A ground-state mean from energy bounds: the Ising model in a tilted field on an infinite chain with bonds up to third neighbours

Each site has a spin ½ with Pauli matrices X, Y, Z, and a string is a product of these. H is the sum of h over all shifts of the site numbers. Its ground-state energy is e₀ for each copy of h. Enclose ⟨O⟩ in any ground state that those shifts leave unchanged, for
  (a) h = −3Z₁Z₂ − 3Z₁Z₃ − 3Z₁Z₄ − 2X₁ − Z₁
    O = Z₁Z₂ + Z₁Z₃ + Z₁Z₄
  (b) h = −2Z₁Z₂ − Z₁Z₃ − Z₁Z₄ − X₁ − Z₁
    O = X₁
  (c) h = −2Z₁Z₂ − 2Z₁Z₃ − 2Z₁Z₄ − X₁ − Z₁
    O = Z₁Z₃
  (d) h = −Z₁Z₂ − 2Z₁Z₃ − 4Z₁Z₄ − 3X₁ − Z₁
    O = Z₁Z₂ + Z₁Z₃ + Z₁Z₄

Bounds are rounded outwards (lower ones down, upper ones up). Percentages come from the rounded numbers as printed.

(a) For an upper bound, take the state (unnormalized, with Z = 1 on ↑), repeated every two sites:
  |↑↑⟩ on sites 1 and 2, with ⟨X₁⟩ = ⟨X₂⟩ = 0, ⟨Z₁⟩ = ⟨Z₂⟩ = ⟨Z₁Z₂⟩ = 1
A term's mean is the product of its parts' means in the blocks. The terms of h and of its shift by 1 give e₀ ≤ [−3 − 3 − 3 − 1 − 3 − 3 − 3 − 1]/2 = −10.

From here on, consider only states that H's shifts leave unchanged, so that a string and its shifts have the same mean. If K = h + λO has ⟨K⟩ ≥ L in every such state, then in a ground state λ⟨O⟩ is at least L minus the trial energy.

For λ = 3/2, K = −(3/2)Z₁Z₂ − (3/2)Z₁Z₃ − (3/2)Z₁Z₄ − 2X₁ − Z₁. On any set of mutually anticommuting strings P, Σ⟨P⟩² ≤ 1, because the operator Σ⟨P⟩P has the mean Σ⟨P⟩² and squares to that same number. These inequalities can be added with weights. The weighted sets
  2 × {X₁, Z₁}
  3 × {Z₁Z₂, X₁}
  3 × {Z₁Z₃, X₁}
  3 × {Z₁Z₄, X₁}
add up to 3⟨Z₁Z₂⟩² + 3⟨Z₁Z₃⟩² + 3⟨Z₁Z₄⟩² + 11⟨X₁⟩² + 2⟨Z₁⟩² ≤ 11. By Cauchy–Schwarz, with each squared coupling divided by its coefficient in that sum,
  ⟨K⟩² ≤ 11·((9/4)/3 + (9/4)/3 + (9/4)/3 + 4/11 + 1/2) = 137/4,
so ⟨O⟩ ≥ (−√(137/4) + 10)/(3/2) ≥ 2.765.

From above we keep the trivial ⟨O⟩ ≤ 3.

Hence 2.765 ≤ ⟨O⟩ ≤ 3.000, which is 3.9% of [−3, 3]. Numerically (uncertified, on a ring of 12 sites) ⟨O⟩ ≈ 2.967.

(b) For an upper bound, take the state with Z₁ = Z₂ = 1, repeated every two sites. Only products of the fixed strings have nonzero means, so ⟨Z₁Z₂⟩ = ⟨Z₁Z₃⟩ = ⟨Z₁Z₄⟩ = ⟨Z₂Z₃⟩ = ⟨Z₂Z₄⟩ = ⟨Z₂Z₅⟩ = 1, ⟨X₁⟩ = ⟨X₂⟩ = 0. The terms of h and of its shift by 1 give e₀ ≤ [−2 − 1 − 1 − 1 − 2 − 1 − 1 − 1]/2 = −5.

For λ = 1, K = −2Z₁Z₂ − Z₁Z₃ − Z₁Z₄ − Z₁. The weighted sets
  1 × {Z₁}
  2 × {Z₁Z₂}
  1 × {Z₁Z₃}
  1 × {Z₁Z₄}
add up to 2⟨Z₁Z₂⟩² + ⟨Z₁Z₃⟩² + ⟨Z₁Z₄⟩² + ⟨Z₁⟩² ≤ 5. By Cauchy–Schwarz,
  ⟨K⟩² ≤ 5·(4/2 + 1 + 1 + 1) = 25,
so ⟨O⟩ ≥ (−√25 + 5) ≥ 0.000.

For λ = −1, K = −2Z₁Z₂ − Z₁Z₃ − Z₁Z₄ − 2X₁ − Z₁. The weighted sets
  1 × {X₁, Z₁}
  2 × {Z₁Z₂, X₁}
  1 × {Z₁Z₃, X₁}
  1 × {Z₁Z₄, X₁}
add up to 2⟨Z₁Z₂⟩² + ⟨Z₁Z₃⟩² + ⟨Z₁Z₄⟩² + 5⟨X₁⟩² + ⟨Z₁⟩² ≤ 5. By Cauchy–Schwarz,
  ⟨K⟩² ≤ 5·(4/2 + 1 + 1 + 4/5 + 1) = 29,
so ⟨O⟩ ≤ (√29 − 5) ≤ 0.386.

Hence 0.000 ≤ ⟨O⟩ ≤ 0.386, which is 19% of [−1, 1]. Numerically ⟨O⟩ ≈ 0.111.

(c) For an upper bound, take the state, repeated every two sites:
  |↑↑⟩ on sites 1 and 2, with ⟨X₁⟩ = ⟨X₂⟩ = 0, ⟨Z₁⟩ = ⟨Z₂⟩ = ⟨Z₁Z₂⟩ = 1
The terms of h and of its shift by 1 give e₀ ≤ [−2 − 2 − 2 − 1 − 2 − 2 − 2 − 1]/2 = −7.

For λ = 2, K = −2Z₁Z₂ − 2Z₁Z₄ − X₁ − Z₁. The weighted sets
  1 × {X₁, Z₁}
  2 × {Z₁Z₂, X₁}
  2 × {Z₁Z₄, X₁}
add up to 2⟨Z₁Z₂⟩² + 2⟨Z₁Z₄⟩² + 5⟨X₁⟩² + ⟨Z₁⟩² ≤ 5. By Cauchy–Schwarz,
  ⟨K⟩² ≤ 5·(4/2 + 4/2 + 1/5 + 1) = 26,
so ⟨O⟩ ≥ (−√26 + 7)/2 ≥ 0.950.

From above we keep the trivial ⟨O⟩ ≤ 1.

Hence 0.950 ≤ ⟨O⟩ ≤ 1.000, which is 2.5% of [−1, 1]. Numerically ⟨O⟩ ≈ 0.994.

(d) For an upper bound, take the state, repeated every two sites:
  7|↑↑⟩ + |↑↓⟩ + |↓↑⟩ on sites 2 and 5, with ⟨X₂⟩ = ⟨X₅⟩ = 14/51, ⟨Z₂⟩ = ⟨Z₅⟩ = 49/51, ⟨Z₂Z₅⟩ = 47/51
The terms of h and of its shift by 1 give e₀ ≤ [−(49/51)·(49/51) − 2·(49/51)·(49/51) − 4·(49/51)·(49/51) − 3·(14/51) − 49/51 − (49/51)·(49/51) − 2·(49/51)·(49/51) − 4·(47/51) − 3·(14/51) − 49/51]/2 ≤ −8.2429.

For λ = 1, K = −Z₁Z₃ − 3Z₁Z₄ − 3X₁ − Z₁. The weighted sets
  1 × {X₁, Z₁}
  1 × {Z₁Z₃, X₁}
  3 × {Z₁Z₄, X₁}
add up to ⟨Z₁Z₃⟩² + 3⟨Z₁Z₄⟩² + 5⟨X₁⟩² + ⟨Z₁⟩² ≤ 5. By Cauchy–Schwarz,
  ⟨K⟩² ≤ 5·(1 + 9/3 + 9/5 + 1) = 34,
so ⟨O⟩ ≥ (−√34 + 8.2429) ≥ 2.411.

For λ = −4, K = −5Z₁Z₂ − 6Z₁Z₃ − 8Z₁Z₄ − 3X₁ − Z₁. The weighted sets
  1 × {X₁, Z₁}
  5 × {Z₁Z₂, X₁}
  6 × {Z₁Z₃, X₁}
  8 × {Z₁Z₄, X₁}
add up to 5⟨Z₁Z₂⟩² + 6⟨Z₁Z₃⟩² + 8⟨Z₁Z₄⟩² + 20⟨X₁⟩² + ⟨Z₁⟩² ≤ 20. By Cauchy–Schwarz,
  ⟨K⟩² ≤ 20·(25/5 + 36/6 + 64/8 + 9/20 + 1) = 409,
so ⟨O⟩ ≤ (√409 − 8.2429)/4 ≤ 2.996.

Hence 2.411 ≤ ⟨O⟩ ≤ 2.996, which is 9.8% of [−3, 3]. Numerically ⟨O⟩ ≈ 2.879.